Building the Kantorovich potential of three electrons on 6 sites of a triangular lattice

A finite lattice model has three electrons, at most one per site. Along two unit vectors at 60°, the sites are A (3,0), B (1,1), C (2,1), D (3,1), E (1,2), F (0,3):

     A
  B C D
   E
  F

The screened pair energy 100 exp(−r/2)/r is rounded to w = 61, 24, 18, 10, 7 at squared distances r² = 1, 3, 4, 7, 9. The mean occupations are ρ = A 0.2, B 0.3, C 0.3, D 0.9, E 0.4, F 0.9. A plan is a mixture of configurations (lists of occupied sites) with these means, and V is the least mean repulsion of any plan. No quantum state with these occupations has less.

The pair energies are
   B  C  D  E  F
A 24 61 61 18  7
B    61 18 61 24
C       61 61 18
D          24 10
E             61

Given any potential u on the sites, call a configuration's repulsion minus its sum of u its net energy. If c is the lowest of the 20 net energies, averaging gives V ≥ c + Σ u_i ρ_i. Start from the Hartree potential Σ_{j≠i} w_ij ρ_j, rounded: u = A 94, B 85, C 126, D 55, E 117, F 47. The lowest is ACE, with c = 140 − 94 − 126 − 117 = −197, so V ≥ −197 + 220.7 = 23.7.

If every lowest configuration has at most k electrons in a set S, but ρ(S) > k, raising u on S by δ gains δ(ρ(S) − k), until a fuller configuration ties. Each step scans many sets for an S with a large gain. It lists the configurations that are lowest, then one that ties with them soonest and its present net energy.
1. S = BCDEF has ρ = 2.8 but gets 2 from ACE. BCF has 3 there, at 103 − 85 − 126 − 47 = −155, so δ = 42. Now u = (94, 127, 168, 97, 159, 89), c = −281, V ≥ 57.3.
2. S = ADF has ρ = 2 but gets 1 from ACE, BCF. ACF has 2 there, at 86 − 94 − 168 − 89 = −265, so δ = 16. Now u = (110, 127, 168, 113, 159, 105), c = −297, V ≥ 73.3.
3. S = ADEF has ρ = 2.4 but gets at most 2 from ACE, ACF, BCF, CDF. AEF has 3 there, at 86 − 110 − 159 − 105 = −288, so δ = 9. Now u = (119, 127, 168, 122, 168, 114), c = −315, V ≥ 76.9.
4. S = DEF has ρ = 2.2 but gets at most 2 from ACE, ACF, AEF, CDF. DEF has 3 there, at 95 − 122 − 168 − 114 = −309, so δ = 6. Now u = (119, 127, 168, 128, 174, 120), c = −327, V ≥ 78.1.
5. S = ABDF has ρ = 2.3 but gets 2 from AEF, CDF, DEF. BDF has 3 there, at 52 − 127 − 128 − 120 = −323, so δ = 4. Now u = (123, 131, 168, 132, 174, 124), c = −335, V ≥ 79.3.
6. S = AD has ρ = 1.1 but gets 1 from AEF, BDF, CDF, DEF. ADE has 2 there, at 103 − 123 − 132 − 174 = −326, so δ = 9. Now u = (132, 131, 168, 141, 174, 124), c = −344, V ≥ 80.2.

The lowest configurations can now be mixed into ρ, and such a plan attains the bound:
probability | configuration | repulsion | sum of u
0.3 | BDF | 18 + 24 + 10 = 52 | 396
0.3 | CDF | 61 + 18 + 10 = 89 | 433
0.2 | DEF | 24 + 10 + 61 = 95 | 439
0.1 | ADE | 61 + 18 + 24 = 103 | 447
0.1 | AEF | 18 + 7 + 61 = 86 | 430
Hence V = 0.3·52 + 0.3·89 + 0.2·95 + 0.1·103 + 0.1·86 = 80.2, which is 30.08 below the mean field, Σ_{i<j} w_ij ρ_i ρ_j = 110.28. Relative to that 30.08, the gap was 188% initially, 76% after step 1, 11% after step 3 and 3.0% after step 5.

Since c doesn't depend on ρ, the same u is a tangent bound for every other density:
charge moved | tangent bound | exact | an optimal plan
0.1 from E to F | 80.2 − 0.1·50 = 75.2 | 77.7 | 0.3 BDF + 0.3 CDF + 0.2 DEF + 0.1 ADF + 0.1 AEF
0.2 from B to A | 80.2 + 0.2·1 = 80.4 | 85.4 | 0.3 CDF + 0.2 ADF + 0.2 DEF + 0.1 ADE + 0.1 AEF + 0.1 BDF
0.3 from C to A | 80.2 − 0.3·36 = 69.4 | 76.9 | 0.3 ADF + 0.3 BDF + 0.2 DEF + 0.1 ADE + 0.1 AEF
0.4 from D to C | 80.2 + 0.4·27 = 91 | 97.7 | 0.3 CEF + 0.2 ACF + 0.2 BDF + 0.2 CDF + 0.1 BDE